Delsarte–Yudin bounds for 5 particles on the sphere S³ with the double-Gaussian potential exp(−r²) − 0.5 exp(−3r²)

N = 5 classical particles lie on the unit sphere in ℝ⁴, and r is the chord between two. The energy E sums exp(−r²) − 0.5 exp(−3r²) over all 10 pairs, and E₀ is its minimum. Particles may coincide.

Bounds, including those on the energy's second difference in N, are rounded outwards (lower ones down, upper ones up). Gaps and the slack on the trial come from the printed bounds.

Write exp(−r²) − 0.5 exp(−3r²) as f(t), with t = x·y = 1 − r²/2. The zonal polynomials of S³ are P₁ = t, P₂ = (4t² − 1)/3, P₃ = 2t³ − t, P₄ = (16t⁴ − 12t² + 1)/5, P₅ = (16t⁵ − 16t³ + 3t)/3, … By the addition theorem, each structure factor S_k = 1 + (2/5) Σ_pairs P_k(t) is a sum of squares. For h = Σ c_k P_k,
E = 12.5 c₀ − 2.5 h(1) + Σ_pairs (f − h) + 2.5 Σ_(k≥1) c_k S_k,
so E₀ ≥ 12.5 c₀ − 2.5 h(1) if h ≤ f and c₁, c₂, … ≥ 0. Numerically f = 0.190 + 0.296 P₁ + 0.147 P₂ − 0.000122 P₃ − 0.0491 P₄ − 0.0421 P₅ − 0.0240 P₆ + … The negative P₃ term rules out h = f.

Linear programs find h, and interval arithmetic proves h ≤ f. The dual optimum (uncertified) gives a particle w partners at each contact point t, and its first negative S_k shows the least degree worth trying next.
degree | t (w) with w ≥ 0.01 | f(t) | lower bound | next S_k ≤ −0.002 (k ≤ 20) | seconds
1 | −0.25 (4) | 0.082 | 0.81808456 | – | 0.03

The best of 300 descents has, numerically, the same distances around every particle. Its pairs lie at t = −1/4 (×10), where f = 0.08181. Its S_k start 0, 0, 1.9, 1.3, 0.31, 1.1. Its verified energy gives 0.81808456 ≤ E₀ ≤ 0.81808457. Relative to the upper bound, the gap is under 0.0001% at degree 1.

A short certificate is exactly
h = 0.12243 + 0.1625 P₁,
with h ≤ f proved on 12 subintervals. It has h(1) = 0.28493 against f(1) = 0.5, so E₀ ≥ 0.8180500. Its slack on the trial is 3.46×10⁻⁵. From unrounded values, the S_k supply under 0.1% of that. The table shares out the rest, assigning the trial's pairs to the nearest local minimum of f − h.
t | P₁ | f | h | pairs | share of slack
−0.25 | −0.25 | 0.08181 | 0.08181 | 10 | over 99.9%
1 | 1 | 0.50000 | 0.28493 | 0 | 0%

The same h gives E₀ ≥ 0.061215N² − 0.142465N for every N.
N | lower | upper
3 | 0.1235 | 0.1492
4 | 0.40958 | 0.41590
5 | 0.8180500 | 0.81808457
6 | 1.348 | 1.506
7 | 2.002 | 2.332
With the best bounds for 5, this puts E₀(6) − 2E₀(5) + E₀(4) between 0.12 and 0.29.